Second-order bounds on the dipole moment μ_z of chlorine monofluoride

Chlorine monofluoride, ClF, has a bond of 1.64 Å, with z pointing from Cl to F. Ĥ is the Coulomb Hamiltonian of 10 electrons (16 more are frozen) in 8 orbitals: 2π⁴ 7σ² 3π⁴ of Hartree–Fock (RHF) in cc-pVTZ, and the span of their 3 most occupied MP2 natural virtuals. Its rounded integrals define a finite-basis problem, not the continuum one. Energies are in Eh, with totals counted from E(RHF) = −558.900 Eh. The Fock levels are 2π −0.720 (87% on F), 7σ −0.694 (60% on F), 3π −0.493 (87% on Cl), 8σ 0.254 (64% on Cl) and 4π 1.057. Percentages are uncertified weights of orbitals on atoms and, below, of vectors in excitations i → a of the RHF determinant (only the largest are listed).

ψ is the lowest of 326 ¹A₁ states (in C₂v), and A is the dipole moment μ_z, Σqz over all charges q, about the centre of nuclear charge (in D). Operators are projected on these states. Enclose ⟨A⟩ in ψ with a width quadratic in the error of the trial states φ: Ritz vectors in the Hartree–Fock determinant's Krylov spaces. A sharp floor under the second level may be used. Bounds are rounded outwards. Widths are taken from the printed bounds; other table entries, intermediate steps and diagnostics use unrounded values.

As exceptions, shares of the width and ratios quoted in the text come from the printed numbers. The bound s on the sine of φ's angle to ψ is rounded up.

The one-electron matrix of A has the rounded eigenvalues −5.2 (×2), −4.32, −2.43 (×2), 2.43, 3.29 (×2), and the frozen electrons add 11.11. Filling the unrounded ones from either end with 5 pairs gives A₋ = −28.1 ≤ A ≤ A₊ = 19.4. The second ¹A₁ level (55% 3π² → 8σ²), rounded down, is β = 0.556. A verified Cholesky factorization of Ĥ − β plus a rank-one term proves that only ψ lies below it (this step needs the whole matrix, and is not timed below). Let E and a be the means in φ, r = (Ĥ − E)φ, σ = ‖r‖ and f = (A − a)φ. By Temple and Eckart, the sine of φ's angle to ψ is at most s = σ/√(σ² + (β − E)²).

For x ⊥ φ, subtracting [Ĥ, |x⟩⟨φ| − |φ⟩⟨x|] from A leaves ⟨A⟩ unchanged since ψ is an eigenstate (the hypervirial theorem). In φ, the mean becomes a′ = a − 2⟨r, x⟩ and the spread ρ = ‖f − Kx‖, where K is Ĥ − E projected off φ. Splitting ψ along and across φ then puts ⟨A⟩ between a′ ∓ 2sρ + s²(A∓ − a′ ∓ 2σ‖x‖), and solving Kx ≈ f removes the term linear in s.

Krylov 6 has E = −0.0885 and σ = 0.01272, so s = 0.01272/√(0.01272² + 0.6445²) ≈ 0.0198. It has a = −1.1609, ‖f‖ = 4.832 and ⟨r, f⟩ = 0.000950. On f, K has mean 1.1058 and root mean square 1.1817, so the best multiple is x = (1.1058/1.1817²) f = 0.792 f, with ρ = 4.832×√(1 − (1.1058/1.1817)²) ≈ 1.70. With x minimizing ρ among m vectors f, Kf, …:
m | ms | ρ | ‖x‖ | a′ | 2sρ | lower | upper
0 | – | 4.83 | 0 | −1.1609 | 0.191 | −1.37 | −0.96
1 | 2 | 1.70 | 3.83 | −1.1625 | 0.0672 | −1.25 | −1.08
2 | 6 | 0.983 | 4.56 | −1.1608 | 0.0388 | −1.211 | −1.113
4 | 10 | 0.290 | 5.19 | −1.1579 | 0.0115 | −1.180 | −1.138
8 | 15 | 0.00879 | 5.29 | −1.1579 | 0.000347 | −1.169 | −1.149
16 | 21 | 7.40×10⁻⁵ | 5.29 | −1.1579 | 2.92×10⁻⁶ | −1.169 | −1.149

At m = 8 the bounds are −1.1579 − 0.000347 − 0.000389×(26.94 + 0.13) and −1.1579 + 0.000347 + 0.000389×(20.56 + 0.13). The two terms in ρ are then 3.5% of the width, against 93% at m = 0. The last x is 83% 7σ → 8σ and 9.8% 3π → 4π, and its largest contributions to a′ − a are 0.0052 (7σ → 8σ), −0.0036 (3π → 4π) and 0.0025 (2π → 4π).

Diagonalization gives −1.157852, from which these errors are counted. Each row uses the first m within 15% of its best width, and the last column divides its width by 0.0928, the distance from RHF's −1.2507 to the uncertified true −1.1579 (A₋ or A₊ marks a bound no better than that):
φ | dimension | σ | s | error of a | of the last a′ | width at m = 0 | m used | lower | upper | relative width
RHF | 1 | 0.484 | 0.657 | −0.093 | −0.089 | 37 | 2 | −18 | 13 | 330
Krylov 2 | 2 | 0.176 | 0.268 | 0.0066 | −0.019 | 9.0 | 8 | −3.3 | 0.5 | 41
Krylov 4 | 4 | 0.0580 | 0.0898 | 0.0080 | −0.0014 | 2.2 | 8 | −1.39 | −0.98 | 4.4
Krylov 6 | 6 | 0.0127 | 0.0198 | −0.0031 | −5.6×10⁻⁶ | 0.41 | 8 | −1.169 | −1.149 | 0.22
Krylov 8 | 8 | 0.00308 | 0.00478 | −0.0043 | −7.2×10⁻⁶ | 0.094 | 8 | −1.1586 | −1.1573 | 0.014
Krylov 12 | 12 | 0.000354 | 0.000550 | 1.7×10⁻⁵ | −5.9×10⁻⁸ | 0.012 | 16 | −1.157861 | −1.157845 | 0.00017

From Krylov 2 to Krylov 12, s falls 490-fold, the plain width 750-fold and the corrected one 240000-fold. The RHF value, −1.2506521, is first excluded by Krylov 6, and Krylov 12 proves that correlation in this space raises ⟨A⟩ by 0.092791 to 0.092808 D. ⟨A⟩ is negative, as Krylov 4 is the first to prove, so that the F end is the negative one. Of the uncertified shift, 0.0928, changes of occupation (chiefly 2π −0.021, 7σ −0.042, 3π −0.013, 8σ +0.045 and 4π +0.031) supply 0.0632. The other 0.0296 is off-diagonal, A_pq times the density matrix, with its largest terms from 2π–3π (4×2.40×0.00610 ≈ 0.059) and 3π–4π (4×1.67×(−0.00497) ≈ −0.033).

Changing Cl–F from 1.64 Å, with new orbitals, Krylov 12 gives:
Cl–F | RHF | range | s | m | ρ | a′ | lower | upper
1.40 Å | −0.265 | [−21.2, 20.4] | 0.00021 | 16 | 2.5×10⁻⁵ | −0.2096830 | −0.2096840 | −0.2096821
1.90 Å | −1.957 | [−36.1, 18.3] | 0.0042 | 16 | 0.00066 | −1.66632 | −1.66692 | −1.66597
2.20 Å | −2.548 | [−45.6, 16.9] | 0.023 | 16 | 0.0018 | −1.656 | −1.679 | −1.645
2.60 Å | −3.139 | [−58.4, 15.5] | 0.11 | 8 | 0.15 | −1.00 | −1.66 | −0.78

So ⟨A⟩ falls at each step up to 1.90 Å.